Five electrons on a sphere around a monopole

Five electrons move on a continuous sphere of radius R = 0.5 bohr, pierced evenly by one flux quantum (all Landau levels, no Zeeman term). In units of R and ħ²/mR², and with kinetic momenta π, H = Σ½πᵢ² + ΣV over ten pairs, with V = 0.5/r along the chord r. E is the lowest level with S = 1/2, L = 7/2.

Bounds are rounded outwards (lower ones down, upper ones up). Gaps come from the printed numbers.

Shells l = 1/2, 3/2, 5/2, 7/2, … have energies 0.25, 1.75, 4.25, 7.75, … This symmetry first occurs in the configuration (1/2)³(3/2)², and has 1, 3, 4, 2, 13, 2, 2, … multiplets at kinetic energies 4.25, 5.75, 6.75, 7.25, 8.25, 8.75, 9.25, … So r ≤ 2 gives E ≥ 4.25 + 10 × 0.25 = 6.75.

In Legendre polynomials 1/r = ΣPₖ and r = 4/3 − (4/5)P₁ − (4/21)P₂ − (4/45)P₃ − … By exchange symmetry and angular momentum J, that state and the first of some other symmetries have these numbers of pairs.
pair | J | ⟨1/r⟩ = ⟨P₀⟩ + ⟨P₁⟩ + … | ⟨r⟩ | S = 1/2, L = 7/2 | S = 3/2, L = 5/2 | S = 3/2, L = 3/2 | S = 3/2, L = 1/2
(1/2)², antisymmetric | 0 | 1 − 1/3 = 2/3 | 8/5 | 3/2 | 3/2 | 3/2 | 3/2
(1/2)², symmetric | 1 | 1 + 1/9 = 10/9 | 56/45 | 3/2 | 3/2 | 3/2 | 3/2
(1/2)(3/2), antisymmetric | 1 | 1 + 0 − 1/5 = 4/5 | 48/35 | 9/8 | 13/8 | 9/4 | 15/8
(1/2)(3/2), antisymmetric | 2 | 1 − 4/15 − 1/25 = 52/75 | 272/175 | 27/8 | 27/8 | 11/4 | 25/8
(1/2)(3/2), symmetric | 1 | 1 − 2/9 + 1/5 = 44/45 | 464/315 | 3/8 | 1/8 | 3/4 | 3/8
(1/2)(3/2), symmetric | 2 | 1 + 2/5 + 1/25 = 36/25 | 176/175 | 9/8 | 7/8 | 1/4 | 5/8
(3/2)², antisymmetric | 0 | 1 − 1/15 + 1/5 − 9/35 = 92/105 | 48/35 | 0 | 0 | 0 | 1
(3/2)², antisymmetric | 2 | 1 − 1/75 − 3/25 − 9/175 = 428/525 | 48/35 | 0 | 1 | 1 | 0
(3/2)², symmetric | 3 | 1 + 1/25 + 1/25 + 9/1225 = 1332/1225 | 1584/1225 | 1 | 0 | 0 | 0
For S = 1/2, L = 7/2, first order is 4.25 + 0.5 × (1.0000 + 1.6667 + 0.9000 + 2.3400 + 0.3667 + 1.6200 + 1.0873), so E ≤ 8.741. Bazley's V ≥ Π(ΠV⁻¹Π)⁻¹Π, with Π projecting on this configuration, puts 1/⟨r⟩ for ⟨1/r⟩, giving 4.25 + 0.5 × (0.9375 + 1.2054 + 0.8203 + 2.1714 + 0.2546 + 1.1186 + 0.7734) ≈ 7.891, but the untouched levels start at 5.75, so only that much is proved.

Projecting V + c on all products under a kinetic cut leaves the others above cut − 10c. For example 1/(V + 0.9) ≈ 0.755 − 0.182P₁ − 0.113P₂ − 0.0772P₃ − … Against Rayleigh–Ritz there, relative to the Coulomb shift 4.35:
cut | multiplets | c | lower | upper | gap | time
6.75 | 4 | 0 | 6.750 | 8.704 | 45% | 20 ms
8.25 | 10 | 0 | 8.127 | 8.678 | 13% | 60 ms
9.75 | 27 | 0.1 | 8.288 | 8.639 | 8.1% | 0.11 s
12.25 | 86 | 0.3 | 8.362 | 8.618 | 5.9% | 0.28 s
14.75 | 203 | 0.6 | 8.419 | 8.606 | 4.3% | 0.60 s
18.25 | 468 | 0.9 | 8.446 | 8.599 | 3.5% | 6.0 s (with set-up for all rows)
At the last cut c = 0 would give 8.391. Altogether 8.446 ≤ E ≤ 8.599. In the trial state's main configurations, the projected (and trial) state has weight 0.973 (0.960) in (1/2)³(3/2)², 0.014 (0.019) in (1/2)²(3/2)³, 0.005 (0.007) in (1/2)²(3/2)²(5/2), 0.004 (0.006) in (1/2)³(3/2)(5/2) and 0.002 (0.002) in (1/2)(3/2)⁴, and its pairs average P₁ ≈ −0.114 (−0.117), P₂ ≈ −0.028 (−0.033) and P₃ ≈ −0.001 (−0.004).

The same method encloses those other symmetries' lowest levels.
symmetry | first in | first order | lowest level | against E
S = 3/2, L = 5/2 | (1/2)³(3/2)² | 4.25 + 0.5 × (1.0000 + 1.6667 + 1.3000 + 2.3400 + 0.1222 + 1.2600 + 0.8152) ≈ 8.502 | [8.28, 8.41] | 0.036 to 0.319 below
S = 3/2, L = 3/2 | (1/2)³(3/2)² | 4.25 + 0.5 × (1.0000 + 1.6667 + 1.8000 + 1.9067 + 0.7333 + 0.3600 + 0.8152) ≈ 8.391 | [8.20, 8.31] | 0.136 to 0.399 below
S = 3/2, L = 1/2 | (1/2)³(3/2)² | 4.25 + 0.5 × (1.0000 + 1.6667 + 1.5000 + 2.1667 + 0.3667 + 0.9000 + 0.8762) ≈ 8.488 | [8.27, 8.40] | 0.046 to 0.329 below